Consistent marginals for the spin-1 Heisenberg chain with rhombic anisotropy

Each site n ∈ ℤ has a spin Sₙ of length 1 (ħ = 1), and

H = Σₙ [Sₙ·Sₙ₊₁ − 0.25 [(Sˣₙ)² − (Sʸₙ)²]].

Bound the ground-state energy per site, e, by requiring a cluster's density matrix to look translation invariant.

Gaps and percentages come from the printed, rounded numbers, unless stated otherwise.

On S₁…S₅, sharing each term equally among its copies gives

K = (1/4) (S₁·S₂ + S₂·S₃ + S₃·S₄ + S₄·S₅) − (1/20) [(Sˣ₁)² − (Sʸ₁)² + (Sˣ₂)² − (Sʸ₂)² + (Sˣ₃)² − (Sʸ₃)² + (Sˣ₄)² − (Sʸ₄)² + (Sˣ₅)² − (Sʸ₅)²],

whose translates add up to H. The sectors of K begin at −1.5091 for even parity of the number of steps down from all spins up and −1.484 for odd. So e ≥ −1.5091 (bounds are verified and rounded outwards). Averaged over translations, the true state has the same reduced density matrix (marginal) on S₁…S₄ and S₂…S₅, and minimizing ⟨K⟩ under that condition raises the bound to −1.4657. To see what matters, each row below requires one more operator to have the same mean on all its copies in the cluster. Each was picked for its gain and simplicity, from up to 13 tried at that step.

operator | copies' means in the previous optimal density matrix | e ≥ | part of the full gain so far | lost if only this row is dropped (from unrounded values)
Sₙ·Sₙ₊₁ | −1.58, −1.31, −1.31, −1.58 | −1.4910 | 42% | 49%
(Sˣₙ)² − (Sʸₙ)² | 0.43, 0.20, 0.19, 0.20, 0.43 | −1.4698 | 91% | 31%
SʸₙSʸₙ₊₂ | 0.045, 0.091, 0.045 | −1.4676 | 96% | 5%
(Sᶻₙ)²(Sᶻₙ₊₁)² | 0.465, 0.499, 0.499, 0.465 | −1.4669 | 97% | under 0.1%
SᶻₙSᶻₙ₊₂ | 0.287, 0.298, 0.287 | −1.4667 | 98% | 0.5%

The multipliers of these conditions add terms that cancel between translates. Rounded, they give the certificate

K′ = 0.14 S₁·S₂ + 0.36 S₂·S₃ + 0.36 S₃·S₄ + 0.14 S₄·S₅ + 0.02 [(Sˣ₁)² − (Sʸ₁)²] − 0.1 [(Sˣ₂)² − (Sʸ₂)²] − 0.09 [(Sˣ₃)² − (Sʸ₃)²] − 0.1 [(Sˣ₄)² − (Sʸ₄)²] + 0.02 [(Sˣ₅)² − (Sʸ₅)²] − 0.06 Sʸ₁Sʸ₃ + 0.12 Sʸ₂Sʸ₄ − 0.06 Sʸ₃Sʸ₅ − 0.02 Sᶻ₁Sᶻ₃ + 0.04 Sᶻ₂Sᶻ₄ − 0.02 Sᶻ₃Sᶻ₅.

The multiplier of (Sᶻₙ)²(Sᶻₙ₊₁)² rounds to zero. The sectors of K′ begin at −1.4688 for even parity and −1.468 for odd. So e ≥ −1.4688. The last row's −1.4667 uses the multipliers before rounding, and the full −1.4657 uses all the conditions, in separate certificates.

Matrix-product states of bond dimension χ give e ≤ −1.404 (χ = 2), −1.421 (χ = 4) and −1.428 (χ = 8 to 32). The best product state found has −1.129, so the correlation energy is about 0.299. The table's three lower bounds impose no condition, equal means for the terms of H, and equal marginals. The gap from the third to −1.428 is given relative to the correlation energy.

cluster | states | no condition | terms of H | marginals | gap | time
S₁S₂ | 9 | −2.014 | −2.014 | −2.014 | 196% | 0.02 s
S₁S₂S₃ | 27 | −1.578 | −1.533 | −1.532 | 35% | 0.03 s
S₁…S₄ | 81 | −1.572 | −1.522 | −1.522 | 31% | 0.06 s
S₁…S₅ | 243 | −1.5091 | −1.4698 | −1.4657 | 13% | 2 s

Hence −1.4657 ≤ e ≤ −1.428. The lower bound comes from the marginals on S₁…S₅, by a separate certificate that is not printed. On S₁…S₅, operators outside H close 10% of the gap left at −1.4698.

uncertified mean | optimum on 5 spins | trial state
Sₙ·Sₙ₊₁ | −1.406 | −1.369
(Sˣₙ)² − (Sʸₙ)² | 0.237 | 0.239
SʸₙSʸₙ₊₂ | 0.057 | 0.102
(Sᶻₙ)²(Sᶻₙ₊₁)² | 0.518 | 0.450
SᶻₙSᶻₙ₊₂ | 0.301 | 0.180

The optimum has entropy 0.67 bits on S₁…S₅ but 1.69 on S₁…S₄, a drop that no translation-invariant state can have.

With coefficient g on O = (Sˣₙ)² − (Sʸₙ)², equal marginals within S₁…S₄ and freshly optimized trial states with χ ≤ 16 give:

g | e ≥ | e ≤ | product state | gap | ⟨O⟩ at the optimum | in the trial state
−0.125 | −1.506 | −1.407 | −1.063 | 29% | 0.088 | 0.104
−0.25 | −1.522 | −1.428 | −1.129 | 31% | 0.172 | 0.239
−0.375 | −1.549 | −1.464 | −1.196 | 32% | 0.250 | 0.326
−0.5 | −1.584 | −1.509 | −1.266 | 31% | 0.319 | 0.387
−0.75 | −1.679 | −1.617 | −1.410 | 30% | 0.434 | 0.475